Ground-state phase diagram of the hard-core lattice gas on the ABC-stacked triangular lattice

The infinite ABC-stacked triangular lattice consists of the integer points (x, y, z) with x − y ≡ z mod 3, with metric R² = x² + xy + y² + 4z². Each site has an occupation n = 0 or 1, and H = Σ V nᵢnⱼ − Σ μ nᵢ, counting each pair once, with couplings labelled by symmetry class. No two particles may form a pair of class 1.

class | R² | example | pairs per site
1 | 3 | (0,0,0) to (1,1,0) | 3
2 | 5 | (0,0,0) to (1,0,1) | 3
3 | 8 | (0,0,0) to (0,2,1) | 3
4 | 9 | (0,0,0) to (3,0,0) | 3

Bound the ground-state energy per site, E₀, for all real V₂, V₃, V₄ and μ.

With spatial averages θ = ⟨n⟩ and P = ⟨nᵢnⱼ⟩, the energy per site is E = −μθ + 3V₂P₂ + 3V₃P₃ + 3V₄P₄. An inequality that holds in every state of a small cluster can be averaged over all the cluster's symmetry images. That makes it a linear constraint on these moments in any configuration, periodic or not. Below, a, b, c, … are the values on a cluster's sites, in order, and brackets give the classes of their pairs.

On the triangle a (0,0,0), b (3,0,0), c (1,0,1) [ac in class 2; bc in 3; ab in 4], the integer N = b+c−a has ⟨N⟩ = θ and ⟨N²⟩ = 3θ − 2P₂ + 2P₃ − 2P₄, so N(N−1) ≥ 0 gives L₁ = θ − P₂ + P₃ − P₄ ≥ 0.
On the sites of L₁, (a−b+c)(a−b+c−1) ≥ 0 gives L₂ = θ + P₂ − P₃ − P₄ ≥ 0.
On the tetrahedron a (2,−1,0), b (0,0,0), c (1,1,0), d (1,0,1) [ab, ac, bc excluded; ad, bd, cd in 2], N = a+b+c−d has ⟨N⟩ = 2θ and ⟨N²⟩ = 4θ − 6P₂, so N(N−1) ≥ 0 gives L₃ = θ − 3P₂ ≥ 0.
On the tetrahedron a (0,0,0), b (1,1,0), c (−1,2,0), d (1,0,1) [ab, ac, bc excluded; ad, bd in 2; cd in 3], N = a+b+c−d has ⟨N⟩ = 2θ and ⟨N²⟩ = 4θ − 4P₂ − 2P₃, so N(N−1) ≥ 0 gives L₄ = θ − 2P₂ − P₃ ≥ 0.
On the rhombus a (2,−1,0), b (0,0,0), c (3,0,0), d (1,1,0) [ab, ac, ad, bd, cd excluded; bc in 4], N = a+b+c+d has ⟨N⟩ = 4θ and ⟨N²⟩ = 4θ + 2P₄, so (N−1)(N−2) ≥ 0 gives L₅ = 1 − 4θ + P₄ ≥ 0.
On a (2,−1,0), b (0,0,0), c (3,0,0), d (1,1,0), e (1,0,1) [ab, ac, ad, bd, cd excluded; ae, be, de in 2; ce in 3; bc in 4], N = a+b+c+d−e has ⟨N⟩ = 3θ and ⟨N²⟩ = 5θ − 6P₂ − 2P₃ + 2P₄, so N(N−1) ≥ 0 gives L₆ = θ − 3P₂ − P₃ + P₄ ≥ 0.
On the octahedron a (0,0,0), b (1,1,0), c (−1,2,0), d (1,0,1), e (−1,1,1), f (0,2,1) [ab, ac, bc, de, df, ef excluded; ad, ae, bd, bf, ce, cf in 2; af, be, cd in 3], N = a+b+c+d+e+f has ⟨N⟩ = 6θ and ⟨N²⟩ = 6θ + 12P₂ + 6P₃, so (N−1)(N−2) ≥ 0 gives L₇ = 1 − 6θ + 6P₂ + 3P₃ ≥ 0.
On a (0,0,0), b (1,1,0), c (−1,2,0), d (0,3,0), e (1,0,1), f (−1,1,1), g (2,1,1), k (0,2,1), add these lines, whose means follow the arrows:
  −(a + b + c + e + f + k) → −6θ
  ae + af + be + bk + cf + ck → 6P₂
  ak + bf + ce − dg → 2P₃
  ad + fg → 2P₄
Over 36 allowed states the least sum is −1, so L₈ = 1 − 6θ + 6P₂ + 2P₃ + 2P₄ ≥ 0.
On a (2,−1,0), b (0,0,0), c (3,0,0), d (1,1,0), e (2,2,0), f (0,3,0), g (1,0,1), k (2,1,1), l (0,2,1), add:
  −(b + f + g + k + l) − 2(a + c + e) − 3d → −14θ
  ag + bg + dg + dk + dl + ek + fl → 7P₂
  el + fk → 2P₃
  ae + bc + cf − bf → 2P₄
Over 56 allowed states the least sum is −3, so L₉ = 3 − 14θ + 7P₂ + 2P₃ + 2P₄ ≥ 0.
On a (2,−1,0), b (0,0,0), c (3,0,0), d (1,1,0), e (−1,2,0), f (2,2,0), g (0,3,0), k (1,0,1), l (2,1,1), m (0,2,1), add:
  2(k + l + m) − 2(a + b + c + e + f + g) − 4d → −10θ
  −2(ak + bk + cl + dk + dl + dm + em + fl + gm) → −18P₂
  −(al + bm + ck + ek + fm + gl) → −6P₃
  ae + af + bc + bg + cg + ef → 6P₄
Over 76 allowed states the least sum is −4, so L₁₀ = 2 − 5θ − 9P₂ − 3P₃ + 3P₄ ≥ 0.
On a (2,−1,0), b (0,0,0), c (3,0,0), d (1,1,0), e (−1,2,0), f (0,3,0), g (0,−1,1), k (3,−1,1), l (1,0,1), m (−1,1,1), o (2,1,1), p (0,2,1), add:
  −(c + f + g + k) − 2(a + e + m + o) − 3(b + d + l + p) → −24θ
  ak + al + bg + bl + bm + ck + co + dl + do + dp + ep + fp → 12P₂
  ao + bp + cl + dk → 4P₃
  ae + bc + bf + gp + kp + mo − (cf + gk) → 4P₄
Over 196 allowed states the least sum is −5, so L₁₁ = 5 − 24θ + 12P₂ + 4P₃ + 4P₄ ≥ 0.

These, with the obvious P₂ ≥ 0, P₃ ≥ 0 and P₄ ≥ 0, enclose a polytope with 10 vertices. As E is linear, its least value at a vertex bounds E₀ from below.

vertex | k with Lₖ = 0 | θ | P₂ | P₃ | P₄ | E
I | 1, 2, 3, 4, 6 | 0 | 0 | 0 | 0 | 0
II | 1, 2, 3, 4, 5, 7, 9, 10 | 1/3 | 1/9 | 1/9 | 1/3 | (V₂ + V₃ + 3V₄ − μ)/3
III | 3, 4, 6, 10 | 1/4 | 1/12 | 1/12 | 1/12 | (V₂ + V₃ + V₄ − μ)/4
IV | 3, 5, 6, 7, 8, 10, 11 | 1/4 | 1/12 | 0 | 0 | (V₂ − μ)/4
V | 2, 4, 5, 6, 8, 9, 10, 11 | 1/4 | 0 | 1/4 | 0 | (3V₃ − μ)/4
VI | 2, 7, 8, 9, 11 | 1/4 | 0 | 1/6 | 1/12 | (2V₃ + V₄ − μ)/4
VII | 1, 2, 7 | 1/6 | 0 | 0 | 1/6 | (3V₄ − μ)/6
VIII | 7, 8 | 1/6 | 0 | 0 | 0 | −μ/6
IX | 1, 3, 7 | 1/4 | 1/12 | 0 | 1/6 | (V₂ + 2V₄ − μ)/4
X | 5, 7, 9, 11 | 7/24 | 1/12 | 1/12 | 1/6 | (6V₂ + 6V₃ + 12V₄ − 7μ)/24

Periodic structures realize these:
I: the empty lattice.
II: particles only where y ≡ 0 mod 3 (3-site cell, space group C2/m).
III: particles only where y ≡ 0 mod 4 (4-site cell, space group P2/m).
IV: particles only at (0,0,0), with periods (1,0,1), (3,−2,−1), (1,2,−1) (4-site cell, space group C2/m).
V: particles only at (0,0,0), with periods (2,0,−1), (2,−2,1), (0,2,1) (4-site cell, space group R-3m).
VI: particles only where y + 2z ≡ 0 mod 4 (4-site cell, space group C2/m).
VII: particles only where 2x + z ≡ 0 mod 6 (6-site cell, space group C2/m).
VIII: particles only where 7x + 2y − z ≡ 0 mod 18 (6-site cell, space group P-1).
IX: particles only where y + 4z ≡ 0, 3 mod 8 (8-site cell, space group C2/c).
X: particles only at (0,1,−1), (0,0,0), (3,0,0), (0,3,0), (3,3,0), (3,−1,1), (1,3,1), with periods (−1,0,2), (6,0,0), (0,6,0) (24-site cell, space group C2/m).

As all 10 are realized, the bound is always exact. A realized vertex is a ground state wherever no adjacent vertex (in brackets) is lower, for example:
VIII: μ ≥ 0 (I), 3V₂ ≥ μ (IV), 9V₃ ≥ μ (V), 6V₃ + 3V₄ ≥ μ (VI), V₄ ≥ 0 (VII).
IX: μ ≥ V₂ + 2V₄ (I), V₂ + 4V₃ + 6V₄ ≥ μ (II), V₄ ≤ 0 (IV), μ ≥ 3V₂ (VII).
X: 2V₂ + 2V₃ + 12V₄ ≥ μ (II), μ ≥ 6V₃ + 12V₄ (IV), 12V₃ + μ ≥ 6V₂ + 12V₄ (V), 6V₃ + μ ≥ 6V₂ + 6V₄ (VI).

The last table starts from the box in which each moment has its own range, and admits the Lₖ by cluster size. It counts the region's vertices and those that a structure realizes. The searches whose results were kept took 0.8 s, with candidate clusters and inequalities already listed.

inequalities | vertices | realized | relative volume
none | 16 | 1 | 7680
up to 3 sites | 8 | 1 | 1920
up to 4 sites | 8 | 4 | 1.92
up to 5 sites | 8 | 4 | 1.87
up to 6 sites | 10 | 7 | 1.04
up to 8 sites | 10 | 8 | 1.02
up to 9 sites | 10 | 8 | 1.01
up to 10 sites | 10 | 9 | 1.002
up to 12 sites | 10 | 10 | 1.000